Temple's bound by hand for the lowest Pᵉ level of charges −2, −1, +4 with masses 1, 3, ∞

Particles 1, 2 and 3 have charges −2, −1, +4 and masses 1, 3, ∞, and move in continuous space. With ħ = 1,
H = p₁²/2 + p₂²/6 − 8/r₁ − 4/r₂ + 2/r₁₂,
where r₁ and r₂ are measured from particle 3.
The Pᵉ sector has L = 1 and even parity. It has no s orbitals, so its continuum starts at E∞ = −8, the 2p energy of the pair (1, 3). Enclose its lowest level E₁ with a single exponential, relative to the binding energy B = E∞ − E₁.

Bounds are rounded outwards (lower ones down, upper ones up). Gaps and the final percentages come from the printed numbers.

The next level. Removing the positive term 2/r₁₂ lowers the first levels to −14 (2p2p), −32/3 (2p3p) and −86/9 (3p2p). On 2p2p and 2p3p, r₁₂ has the matrix D ≈ [0.7648, −0.09577; −0.09577, 1.235], and by Cauchy–Schwarz 1/r₁₂ is at least the operator that is D⁻¹ on them and 0 elsewhere (Bazley's projection). Adding 2D⁻¹ to their energies gives [−11.3593, 0.2048; 0.2048, −9.0314], with eigenvalues −11.377 and −9.014. 3p2p and the higher states stay put, so, rounding down, E₂ ≥ −9.56. With no level in between, (H − E₁)(H + 9.56) ≥ 0, which is Temple's E₁ ≥ ⟨H⟩ − σ²/(−9.56 − ⟨H⟩) for a state with ⟨H⟩ < −9.56 and variance σ².

An uncorrelated function. Take φ = A exp(−3.6r₁ − 5.6r₂), with wⱼ = xⱼ + iyⱼ, A = w₁z₂ − z₁w₂ and θᵢ the angle at particle i:
Hφ/φ = −878/75 − 0.8/r₁ − 4/(15r₂) + 2/r₁₂.
Here ⟨1/r₁⟩ = 1.8, ⟨1/r₂⟩ = 2.8 and ⟨1/r₁₂⟩ ≈ 1.41878, so ⟨H⟩ ≈ −11.70667 − 1.44000 − 0.74667 + 2.83756 = −11.05578, which rounds up to −11.0557. Also ⟨1/r₁₂²⟩ ≈ 2.50937, ⟨1/r₁²⟩ = 4.32, ⟨1/(r₁r₁₂)⟩ ≈ 2.97142, ⟨1/r₂²⟩ = 784/75 and ⟨1/(r₂r₁₂)⟩ ≈ 4.24105. The covariances of 1/r₁, 1/r₂ and 1/r₁₂ are
[1.08, 0, 0.418; 0, 2.61, 0.268; 0.418, 0.268, 0.496].
Weighted by the coefficients in Hφ/φ, the diagonal gives 0.69 + 0.19 + 1.98 and the cross terms −1.62, so σ² ≈ 1.24. Subtracting 1.24/1.4957 gives −11.885 ≤ E₁ ≤ −11.0557.

A correlated function. Take φ = A exp(−4r₁ − 5.8r₂ + 0.5r₁₂):
Hφ/φ = −1033/75 − 2/(15r₂) + 2/(3r₁₂) + 2 cos θ₁ + (29/30) cos θ₂.
Here ⟨1/r₂⟩ ≈ 2.762059, ⟨1/r₁₂⟩ ≈ 1.350111, ⟨cos θ₁⟩ ≈ 0.8000554 and ⟨cos θ₂⟩ ≈ 0.5517624, so ⟨H⟩ ≈ −13.773333 − 0.368275 + 0.900074 + 1.600111 + 0.533370 = −11.108053, which rounds up to −11.10805. The covariances of 1/r₂, 1/r₁₂, cos θ₁ and cos θ₂ are
[2.6201, 0.27811, 0.13906, −0.23125; 0.27811, 0.43579, −0.064428, −0.044433; 0.13906, −0.064428, 0.055119, −0.022217; −0.23125, −0.044433, −0.022217, 0.13309].
Weighted by the coefficients in Hφ/φ, the diagonal gives 0.04658 + 0.19368 + 0.22048 + 0.12437 and the cross terms −0.37898, so σ² ≈ 0.20613. Subtracting 0.20613/1.54805 gives −11.2413 ≤ E₁ ≤ −11.10805.

For scale, a separate calculation with 126 Hylleraas terms gives −11.1315295 ≤ E₁ ≤ −11.1315254, whose upper end gives B ≈ 3.13. These are several choices of exp(−αr₁ − βr₂ + γr₁₂), some tuned on a coarse grid:
choice | α, β, γ | E₁ ≤ | σ² | E₁ ≥ | gap/B
hydrogenic | 4, 6, 0 | −10.8857 | 2.38 | −12.69 | 0.58
tuned for ⟨H⟩ at γ = 0 | 3.4, 5.6, 0 | −11.0635 | 1.27 | −11.909 | 0.27
tuned for Temple at γ = 0 | 3.6, 5.6, 0 | −11.0557 | 1.24 | −11.885 | 0.26
tuned for ⟨H⟩ | 3.8, 5.8, 0.4 | −11.1164 | 0.1971 | −11.2431 | 0.040
tuned for Temple | 4, 5.8, 0.5 | −11.10805 | 0.20613 | −11.2413 | 0.043
exact cusps | 4, 6, 0.75 | −11.07816 | 0.5451 | −11.4373 | 0.11

One more term, ψ = (1 + t f) A exp(−4r₁ − 5.8r₂ + 0.5r₁₂), with t chosen for the lower bound:
f | t | E₁ ≤ | σ² | E₁ ≥ | gap/B
r₁₂² | −0.032 | −11.1033 | 0.2018 | −11.2341 | 0.042
r₁r₂ cos θ₃ | 0.19 | −11.1146 | 0.13545 | −11.2018 | 0.028
(r₁ − r₂)² | 0.11 | −11.11713 | 0.15275 | −11.2153 | 0.031
r₁ | 0.064 | −11.1131 | 0.1855 | −11.2326 | 0.038
r₂ | −0.077 | −11.1056 | 0.2045 | −11.2380 | 0.042
The table leaves out f = r₁₂, r₁r₂, r₂² and (r₁₂ − r₂), each of which removes under 3% of the lower bound's error. For f = r₁r₂ cos θ₃, in Lehmann's form, E₁ ≥ −9.56 + ‖(H + 9.56)ψ‖²/⟨ψ|H + 9.56|ψ⟩ ≈ −9.56 − (2.60260 − 0.639402t + 1.33098t²)/(1.54805 − 0.00573554t − 0.177882t²), which at t = 0.19 is at least −11.2018.

Measured from −11.1315254, that function's upper bound is 0.54% of B higher and its lower bound 2.2% lower, against 92% without repulsion. Bazley's small matrix itself gives E₁ ≥ −11.38, which is 7.9% lower.